Order of two Bloch levels at k = (1/2, 0, 0) in a base-centred orthorhombic lattice with space group Aem2

A particle in the infinite continuum has H = −∇² + V, with

V = 0.3 C₁ + 0.2 C₂ + 0.2 C₃
C₁ = cos x
C₂ = sin x sin y cos z
C₃ = sin 2x sin y sin z

The coordinates are the phases bᵢ·r of the conventional cell's reciprocal basis, so ∇² = ∂x² + 1.5∂y² + 2∂z², with energies in units of ħ²b₁²/2m. Reciprocal vectors G = (h, j, l) have integer entries with j + l even, and |G|² = h² + 1.5j² + 2l².

At Bloch vector k = (1/2, 0, 0), sector A is even under (x, y, z) → (−x, y + π, z) and (x, −y + π, z). Sector B is odd under (−x, −y, z) and (−x, y + π, z). Bound their lowest levels, E_A and E_B, and Δ = E_B − E_A.

Bounds are rounded outwards (lower ones down, upper ones up). Percentages, and bounds on Δ for this V, come from the printed numbers.

Term by term V ≥ −(0.3×1 + 0.2×1 + 0.2×1) = −0.7, and subdividing the cell proves V ≥ v = −0.467.

Sector A has symmetrized waves of kinetic energy 0.25, 2.25, 3.75, …, of which ten are needed.

function | kinetic energy t | mean square
f₁ = cos(x/2) | 0.25 | 1/2
f₂ = cos(3x/2) | 2.25 | 1/2
f₃ = sin(x/2) sin y cos z | 3.75 | 1/8
f₄ = sin(x/2) sin y sin z | 3.75 | 1/8
f₅ = sin(3x/2) sin y cos z | 5.75 | 1/8
f₆ = sin(3x/2) sin y sin z | 5.75 | 1/8
f₇ = cos(5x/2) | 6.25 | 1/2
f₈ = sin(5x/2) sin y cos z | 9.75 | 1/8
f₉ = sin(5x/2) sin y sin z | 9.75 | 1/8
f₁₀ = sin(7x/2) sin y sin z | 15.75 | 1/8

C₁f₁ = (1/2) f₁ + (1/2) f₂
C₂f₁ = (1/2) f₃ + (1/2) f₅
C₃f₁ = (1/2) f₆ + (1/2) f₉
Vf₁ = 0.15 f₁ + 0.15 f₂ + 0.1 f₃ + 0.1 f₅ + 0.1 f₆ + 0.1 f₉
C₁f₂ = (1/2) f₁ + (1/2) f₇
C₂f₂ = −(1/2) f₃ + (1/2) f₈
C₃f₂ = (1/2) f₄ + (1/2) f₁₀
Vf₂ = 0.15 f₁ − 0.1 f₃ + 0.1 f₄ + 0.15 f₇ + 0.1 f₈ + 0.1 f₁₀

So f₁ has energy θ = 0.25 + 0.15 = 0.4, and squared couplings (after normalization) w₂ = 0.15² = 0.0225, w₃ = 0.1²/4 = 0.0025, w₅ = 0.1²/4 = 0.0025, w₆ = 0.1²/4 = 0.0025 and w₉ = 0.1²/4 = 0.0025. Orthogonal to f₁ and f₂, H ≥ t + v ≥ 3.75 − 0.467 = 3.283. So E = 0.3855 is a lower bound if the Schur complement of H − E on f₁ and f₂ is nonnegative. Each other function lowers that by at most the product of its couplings over t + v − E, which leaves 1/2 × [[a, b], [b, c]], with
a = 0.0145 − 0.0025/2.8975 − 0.005/4.8975 − 0.0025/8.8975 ≥ 0.01233
c = 1.8645 − 0.005/2.8975 − 0.0225/5.3975 − 0.0025/8.8975 − 0.0025/14.8975 ≥ 1.85815
|b| = |0.15 + 0.0025/2.8975| ≤ 0.15087
As a > 0 and ac ≥ b², E_A ≥ 0.3855. From above, f₁ + u f₂ has energy (0.4 + 0.3 u + 2.25 u²)/(1 + u²), and u = −0.081 gives E_A ≤ 0.3880.

Sector B starts at t = 0.25, 2.25, 3.75, …, of which ten are needed.

function | t | mean square
g₁ = sin(x/2) | 0.25 | 1/2
g₂ = sin(3x/2) | 2.25 | 1/2
g₃ = cos(x/2) sin y sin z | 3.75 | 1/8
g₄ = cos(x/2) sin y cos z | 3.75 | 1/8
g₅ = cos(3x/2) sin y sin z | 5.75 | 1/8
g₆ = cos(3x/2) sin y cos z | 5.75 | 1/8
g₇ = sin(5x/2) | 6.25 | 1/2
g₈ = cos(5x/2) sin y sin z | 9.75 | 1/8
g₉ = cos(5x/2) sin y cos z | 9.75 | 1/8
g₁₀ = cos(7x/2) sin y sin z | 15.75 | 1/8

C₁g₁ = −(1/2) g₁ + (1/2) g₂
C₂g₁ = (1/2) g₄ − (1/2) g₆
C₃g₁ = (1/2) g₅ − (1/2) g₈
Vg₁ = −0.15 g₁ + 0.15 g₂ + 0.1 g₄ + 0.1 g₅ − 0.1 g₆ − 0.1 g₈
C₁g₂ = (1/2) g₁ + (1/2) g₇
C₂g₂ = (1/2) g₄ − (1/2) g₉
C₃g₂ = (1/2) g₃ − (1/2) g₁₀
Vg₂ = 0.15 g₁ + 0.1 g₃ + 0.1 g₄ + 0.15 g₇ − 0.1 g₉ − 0.1 g₁₀

Here θ = 0.25 − 0.15 = 0.1, and w₂ = 0.15² = 0.0225, w₄ = 0.1²/4 = 0.0025, w₅ = 0.1²/4 = 0.0025, w₆ = 0.1²/4 = 0.0025 and w₈ = 0.1²/4 = 0.0025. Keeping g₁ and g₂, with E = 0.0876 below 3.75 − 0.467:
a = 0.0124 − 0.0025/3.1954 − 0.005/5.1954 − 0.0025/9.1954 ≥ 0.01038
c = 2.1624 − 0.005/3.1954 − 0.0225/5.6954 − 0.0025/9.1954 − 0.0025/15.1954 ≥ 2.15644
|b| = |0.15 − 0.0025/3.1954| ≤ 0.14922
As a > 0 and ac ≥ b², E_B ≥ 0.0876. From above, g₁ + u g₂ has energy (0.1 + 0.3 u + 2.25 u²)/(1 + u²), and u = −0.069 gives E_B ≤ 0.0896.

So far −0.3004 ≤ Δ ≤ −0.2959, which already puts B lower. Now let P project on a sector's n functions of least kinetic energy, listed above or not. Ritz's upper bound ignores the rest. Schur's lower bound keeps the couplings to them, but lowers V to −0.467 among them. Aronszajn's lowers W = V + 0.467 ≥ 0 to WP(PWP)⁻¹PW, and also bounds the second level, which Temple's inequality needs.

sector | n | Ritz (upper) | Schur | Aronszajn | Temple | (upper − best lower)/splitting | time
A | 1 | 0.400 | 0.381 | 0.382 | 0.377 | 6.0% | 5 ms
A | 4 | 0.3871 | 0.3857 | 0.3857 | 0.3830 | 0.47% | 5 ms
A | 11 | 0.38610 | 0.38583 | 0.38583 | 0.38481 | 0.091% | 5 ms
A | 25 | 0.38584441 | 0.38584430 | 0.38584430 | 0.38584345 | 3.7×10⁻⁵% | 6 ms
B | 1 | 0.100 | 0.084 | 0.085 | 0.081 | 5.0% | 4 ms
B | 4 | 0.0891 | 0.0877 | 0.0877 | 0.0854 | 0.47% | 4 ms
B | 11 | 0.08809 | 0.08779 | 0.08779 | 0.08685 | 0.10% | 5 ms
B | 25 | 0.08781064 | 0.08781056 | 0.08781056 | 0.08780997 | 2.7×10⁻⁵% | 6 ms

Hence −0.29803385 ≤ Δ ≤ −0.29803366, and B is lower. Among all the levels at this k (uncertified), E_A is band 2 and E_B is band 1.

First-order perturbation theory gives Δ = −0.3. Second order gives 0.4 − 0.0225/2 − 0.0025/3.5 − 0.005/5.5 − 0.0025/9.5 ≈ 0.38686 for A, which is provably too high, by about 0.34% of |Δ|. For B it gives 0.1 − 0.0225/2 − 0.0025/3.5 − 0.005/5.5 − 0.0025/9.5 ≈ 0.08686, which is provably too low, by about 0.32% of |Δ|.

With λV in place of V, second order predicts Δ ≈ −0.3 λ.

λ | predicted | certified Δ
−1 | 0.300 | [0.298, 0.299]
0.25 | −0.0750 | [−0.0750, −0.0749]
0.5 | −0.150 | [−0.150, −0.149]
1 | −0.300 | [−0.299, −0.298]
2 | −0.600 | [−0.585, −0.584]
4 | −1.20 | [−1.09, −1.08]